A band-filling lower bound for the attractive Hubbard model on the face-centred cubic lattice at n = 1

Spin-½ electrons move on an infinite three-dimensional lattice. The bond vectors, in the lattice basis, are (1,0,0), (0,1,0), (0,0,1), (1,0,−1), (1,−1,0), (0,1,−1). Each site has twelve bonds.

  H = −Σ_bonds t T_ij + Σ_sites U d_i,

with T_ij = Σ_σ (c†_iσ c_jσ + h.c.), n_i = n_i↑ + n_i↓ and d_i = n_i↑ n_i↓. Here t = 1 and U = −2. There is n = 1 electron per site, and e is the ground-state energy per site. How well does Pauli's principle for the Hubbard operators bound e?

Bounds are rounded outwards (lower ones down, upper ones up). Gaps and percentages come from the printed numbers.

All sites are equivalent, so a ground state averaged over lattice symmetries and spin rotations has ⟨n_iσ⟩ = 1/2. Split c_σ into ξ_σ = c_σ(1 − n_−σ) and η_σ = c_σ n_−σ. Their mean anticommutators are 1/2 and 1/2, with no cross term. On a site Σ_σ η†η = 2d and ξ†η = 0, so for any μ and λ, H − μN is a quadratic form in (ξ, η). Each level ε of the hopping matrix gives it the block [[ε − μ, ε − λ], [ε − λ, ε − μ − 1]]. Since 0 ≤ A†A ≤ {A, A†} for any sum A of these operators, the matching block of occupations lies between 0 and diag(1/2, 1/2). Its least energy f is the sum of the negative eigenvalues of that diagonal matrix times the form's block. They solve E² − τE + D = 0, with τ the product's trace and D its determinant. With both spins,
  e ≥ μ + 2 avg f(ε),
where avg is the mean over the levels.

The band is ε = −2 cos k₁ − 2 cos k₂ − 2 cos k₃ − 2 cos(k₁ − k₃) − 2 cos(k₁ − k₂) − 2 cos(k₂ − k₃). Let w sum the products of t over the walks of j steps from the origin to each site. By j:
    1: 1 on (−1,0,0), (−1,0,1), (−1,1,0), (0,−1,0), (0,−1,1), (0,0,−1), (0,0,1), (0,1,−1), (0,1,0), (1,−1,0), (1,0,−1), (1,0,0). Σw² = 12.
    2: 12 on (0,0,0); 4 on 18 sites; 2 on 24 sites; 1 on 12 sites. Σw² = 540.
    3: 48 on (0,0,0); 45 on 12 sites; 24 on 6 sites; 18 on 24 sites; 12 on 12 sites; 9 on 24 sites; 6 on 8 sites; 3 on 48 sites; 1 on 12 sites. Σw² = 42240.
    4: 540 on (0,0,0); 360 on 12 sites; 288 on 6 sites; 204 on 24 sites; 148 on 12 sites; 96 on 24 sites; 72 on 8 sites; 52 on 48 sites; 36 on 6 sites; 24 on 36 sites; 16 on 24 sites; 12 on 24 sites; 6 on 24 sites; 4 on 48 sites; 1 on 12 sites. Σw² = 4038300.
    5: 4320 on (0,0,0); 3520 on 12 sites; 2640 on 6 sites; 2080 on 24 sites; 1600 on 12 sites; 1240 on 24 sites; 960 on 8 sites; 710 on 48 sites; 480 on 6 sites; 405 on 12 sites; 370 on 24 sites; 280 on 24 sites; 220 on 24 sites; 160 on 24 sites; 115 on 48 sites; 100 on 24 sites; 50 on 48 sites; 40 on 12 sites; 30 on 24 sites; 25 on 24 sites; 20 on 24 sites; 10 on 48 sites; 5 on 48 sites; 1 on 12 sites. Σw² = 423550512.
The moment M_j = avg ε^j is (−1)^j w at the start, and M_2j = Σw². These and longer walks give M_1 = 0, M_2 = 12, M_3 = −48, M_4 = 540, M_5 = −4320, M_6 = 42240, M_7 = −403200 and M_8 = 4038300.

A site's |t| add up to 12, so x = ε/12 lies in [−1, 1], and any polynomial p(x) ≤ f there gives a bound. It suffices that p ≤ 0, p ≤ τ and p² − τp + D ≥ 0, which exact root isolation confirms. The mean of x^j is M_j/12^j.
  μ = −0.5, λ = 0: τ = ε, D = −0.0625, p = −10.284x² + 6x − 0.894, and −0.5 + 2(−0.894 − 10.284 × 1/12) gives e ≥ −4.0020.
  μ = 0.8, λ = 1.3: τ = ε − 1.3, D = −0.0625, p = −11.972x⁴ − 20.51x³ − 11.203x² + 9.903x − 1.447, and 0.8 + 2(−1.447 − 11.203 × 1/12 − 20.51 × (−1/36) − 11.972 × 5/192) gives e ≥ −3.4453.
  μ = 0.8, λ = 1.3: τ = ε − 1.3, D = −0.0625, p = 14.505x⁶ + 20.436x⁵ − 7.848x⁴ − 23.822x³ − 11.886x² + 10.036x − 1.427, and 0.8 + 2(−1.427 − 11.886 × 1/12 − 23.822 × (−1/36) − 7.848 × 5/192 + 20.436 × (−5/288) + 14.505 × 55/3888) gives e ≥ −3.4196.
For the last, with each entry rounded from its exact value:
ε | τ | D | roots | f | p
−12 | −13.300 | −0.063 | −13.305, 0.005 | −13.305 | −13.306
−9 | −10.300 | −0.063 | −10.306, 0.006 | −10.306 | −10.341
−6 | −7.300 | −0.063 | −7.309, 0.009 | −7.309 | −7.341
−3 | −4.300 | −0.063 | −4.314, 0.014 | −4.314 | −4.354
0 | −1.300 | −0.063 | −1.346, 0.046 | −1.346 | −1.427
3 | 1.700 | −0.063 | −0.036, 1.736 | −0.036 | −0.040
6 | 4.700 | −0.063 | −0.013, 4.713 | −0.013 | −1.983
9 | 7.700 | −0.063 | −0.008, 7.708 | −0.008 | −5.688
12 | 10.700 | −0.063 | −0.006, 10.706 | −0.006 | −0.006

Upper bounds come from trial states. Uncorrelated sites, filled at random so as to minimize just the on-site terms, have energy −1. A Hartree–Fock state with no appreciable local spins and about equal densities on all sites gives e ≤ −3.1132. Separate rods holding 13/24 of the bonds, in matrix-product states of bond dimension 50, give e ≤ −2.4050. A gap is the distance from a lower bound to −3.1132, relative to the energy −1 + 3.1132 = 2.1132 gained over the uncorrelated sites.

Higher degrees use longer walks:
highest degree allowed | μ | λ | lower bound | gap | seconds
2 | −0.5 | 0 | −4.0020 | 42% | 0.2
4 | 0.8 | 1.3 | −3.4453 | 16% | 0.3
6 | 0.8 | 1.3 | −3.4196 | 14% | 0.3
8 | 0.45 | 0.95 | −3.3486 | 11% | 0.4
12 | 0.33 | 0.85 | −3.2785 | 7.8% | 0.4
16 | 0.43 | 0.94 | −3.2533 | 6.6% | 1
24 | 0.36 | 0.87 | −3.2328 | 5.7% | 2

Bounding the two parts of H separately gives −2.6535 for the free band (at degree 24) and −1 for the on-site term, or −3.6535 together, a gap of 26%. The table's last row closes 78% of that. With λ = μ, so that no multiple of ξ†η = 0 is added to H − μ Σ c†c, degree 24 gives −3.4413 in place of −3.2328.

Anderson's bound instead spreads one cell of H − μN over equivalent terms of an operator h on the sites 011 012 021 101 110 111, numbered from 1, and takes its lowest level over all particle numbers. Sites are named by position, so 100 is the site at (1,0,0). The best weights, at μ = 1.1, round to
  h = −4.86(T_12 + T_13 + T_14 + T_15 + T_26 + T_36 + T_46 + T_56)/8 − 0.8 T_16 − 0.34(T_23 + T_45)/2 − 1.54(d_1 + d_6)/2 − 0.46(d_2 + d_3 + d_4 + d_5)/4 − 0.7(n_1 + n_6)/2 − 0.4(n_2 + n_3 + n_4 + n_5)/4.
With 0, 1, 2, … electrons the lowest levels are about 0.00, −2.48, −5.14, −5.42, −5.733, −5.701, −5.735, −5.702, −5.729, −5.694, −5.718, −4.93, −4.20. The proved minimum gives e ≥ −5.7355 + 1.1 = −4.6355. A separate certificate, not shown, has less rounded coefficients, and its own minimum over all particle numbers gives −4.6328.
Below, U varies, and new upper bounds are from mean-field states.
U | separate parts | degree 24 | cluster | upper bound
−0.5 | −2.9035 | −2.7842 | −4.1542 | −2.7382
−1 | −3.1535 | −2.9241 | −4.3112 | −2.8632
−2 | −3.6535 | −3.2328 | −4.6328 | −3.1132
−4 | −4.6535 | −3.9357 | −5.3044 | −3.6783
−8 | −6.6535 | −5.5355 | −6.7464 | −5.1435
The cluster never beats the degree-24 bound here.

Result: −3.2328 ≤ e ≤ −3.1132, a gap of 5.7%. The lower bound comes from band filling at degree 24, by a separate certificate that is not shown.